Stability against breakup of charges (−1, +2, −1, −1, +2) of masses (10, 5, 2, 2, 1)

Five point charges move in continuous three-dimensional space, with H = Σ pᵢ²/2mᵢ + Σᵢ<ⱼ qᵢqⱼ/rᵢⱼ and ħ = 1. Particles 1 to 5 have charges −1, +2, −1, −1, +2 and masses 10, 5, 2, 2, 1. E is the bottom of the spectrum, at zero total momentum, with identical particles symmetric in space. Labels such as 12 name groups of particles. Is there a bound state, and by how much?

All bounds are rounded outwards (lower ones down, upper ones up), with T and the required −V rounded up. Percentages come from the printed numbers and, except the first trial function's, are rounded down.

By the HVZ theorem the continuum starts at the lowest breakup into two fragments. A trial energy proves binding only against lower bounds on those. A fragment with no attraction counts as 0, and a pair with attraction −g/r and ν = 1/mᵢ + 1/mⱼ has −g²/(2ν). Triples are bounded below by a verified local energy (Barta) or by their pairs, and quadruples by a splitting into triples. Upper bounds come from Gaussians or from their own breakups. Rounded outwards:
12: g = 2, ν = 0.3, energy [−6.6667, −6.6666]
15: g = 2, ν = 1.1, energy [−1.8182, −1.8181]
23, 24: g = 2, ν = 0.7, energy [−2.8572, −2.8571]
35, 45: g = 2, ν = 1.5, energy [−1.3334, −1.3333]
123, 124: [−7.6140, −7.5939], at least 13% below its pair 12
125: [−6.6778, −6.6666], not shown to be below its pair 12
135, 145: [−2.4901, −2.4853], at least 36% below its pair 15
234: [−4.1446, −4.1364], at least 44% below its pair 23
235, 245: [−2.8630, −2.8571], not shown to be below its pair 23
345: [−2.0180, −2.0150], at least 51% below its pair 35
1234: [−7.7879, −7.6418]
1235, 1245: [−8.1167, −8.0000]
1345: [−2.7317, −2.5355]
2345: [−4.5631, −4.1904]

The breakups, up to symmetry, are:
fragments | their charges | energy
123 + 45 | 0, +1 | [−8.9474, −8.9272]
345 + 12 | 0, +1 | [−8.6847, −8.6816]
1235 + 4 | +2, −1 | [−8.1167, −8.0000]
1234 + 5 | −1, +2 | [−7.7879, −7.6418]
125 + 34 | +3, −2 | [−6.6778, −6.6666]
234 + 15 | 0, +1 | [−5.9628, −5.9545]
135 + 24 | 0, +1 | [−5.3473, −5.3424]
2345 + 1 | +2, −1 | [−4.5631, −4.1904]
235 + 14 | +3, −2 | [−2.8630, −2.8571]
1345 + 2 | −1, +2 | [−2.7317, −2.5355]
134 + 25 | −3, +4 | 0
The lowest is 123 + 45.

A first trial function is exp(−Σ aᵢⱼrᵢⱼ²), with a₁₂ = 13, a₁₅ = 0.0063, a₂₃ = a₂₄ = 0.016, a₃₅ = a₄₅ = 0.34 and the rest zero. Its kinetic energy is (3/2)Σaν ≈ (3/2)(13 × 0.3 + 0.0063 × 1.1 + 2 × 0.016 × 0.7 + 2 × 0.34 × 1.5) ≈ 7.42. Each ⟨1/r⟩ is √(8/(πΩ)), where Ω is the pair's resistance in a network of conductances aᵢⱼ: Ω₁₂ = 0.07689, Ω₁₃ = Ω₁₄ = 27.61, Ω₁₅ = 27.18, Ω₂₃ = Ω₂₄ = 27.56, Ω₂₅ = 27.13, Ω₃₄ = 5.618, Ω₃₅ = Ω₄₅ = 2.864. The potential energy is −2 × 5.755 + 2 × 0.3037 − 2 × 0.3061 − 4 × 0.3040 + 4 × 0.3064 + 0.6733 − 4 × 0.9429 ≈ −14.60. The total, about −7.18, is 20% short of −8.9474.

Sums of such Gaussians, symmetrized and with every aᵢⱼ locally optimized as a random search adds terms, under a growing cap on their widths, give in ball arithmetic the upper bounds U. Margins are relative, and rounded down.
Gaussians | U | margin below −8.9474 | below −8.9272 (no proof) | seconds
1 | −7.51 | −16.1% | −15.9% | 0.09
4 | −8.59 | −4.00% | −3.78% | 0.3
12 | −8.90 | −0.530% | −0.305% | 0.9
35 | −8.9968 | 0.552% | 0.779% | 2.1
100 | −9.0208 | 0.820% | 1.04% | 6.1
300 | −9.0252 | 0.869% | 1.09% | 30

U first passes −8.9474 with 35 Gaussians. The system is bound, by at least 0.0778. A separate splitting of H into triples gives E ≥ −10.269, so the binding energy is at most 1.35.

In the last trial state (⟨1/r⟩ is rounded so as to raise the energy, and ⟨r⟩ is uncertified):
pairs | qᵢqⱼ | ⟨1/r⟩ | ⟨r⟩ | ⟨r⟩ of the pair alone
12 | −2 | 6.5553 | 0.231 | 0.225
13, 14 | +1 | 1.2271 | 1.29 | –
15 | −2 | 0.70595 | 1.86 | 0.825
23, 24 | −2 | 1.3109 | 1.29 | 0.525
25 | +4 | 0.69072 | 1.87 | –
34 | +1 | 0.77934 | 1.73 | –
35, 45 | −2 | 1.0700 | 1.46 | 1.13
Its potential energy is thus V ≤ −18.049, and its kinetic energy is found to be T ≤ 21.850/m₁ + 22.368/m₂ + 1.3819/m₃ + 1.3819/m₄ + 0.98491/m₅. For other masses the same state, best dilated, gives E ≤ −V²/(4T). That proves binding if it's below each breakup whose fragments don't have opposite charges, since a 1/r tail binds any that do. For a fragment of three or more, lighter particles keep the lower bound, and ones f times as heavy at worst multiply it by f. For example:
change | T | E ≤ | those breakups ≥ | verdict
m₁ × 0.8 | 9.5717 | −8.508 | −8.948 (123 + 45) | undecided
m₁ × 1.25 | 8.5885 | −9.482 | −10.851 (123 + 45) | undecided
m₂ × 0.8 | 10.144 | −8.028 | −8.948 (123 + 45) | undecided
m₂ × 1.25 | 8.1307 | −10.016 | −10.851 (123 + 45) | undecided
m₃ × 0.8 | 9.1982 | −8.854 | −8.948 (123 + 45) | undecided
m₃ × 1.25 | 8.8873 | −9.163 | −10.851 (123 + 45) | undecided
m₅ × 0.8 | 9.2717 | −8.783 | −8.757 (123 + 45) | bound
m₅ × 1.25 | 8.8285 | −9.224 | −9.190 (12 + 345) | bound
m₃ and m₄ × 0.8 | 9.3709 | −8.690 | −8.845 (123 + 45) | undecided
m₃ and m₄ × 1.25 | 8.7491 | −9.308 | −10.947 (123 + 45) | undecided
At the original masses it's enough that −V ≥ 17.973 > √(4 × 9.0255 × 8.9474). The repulsions add up to at most 5.997 and can only raise thresholds, so they could all be 1.2% stronger.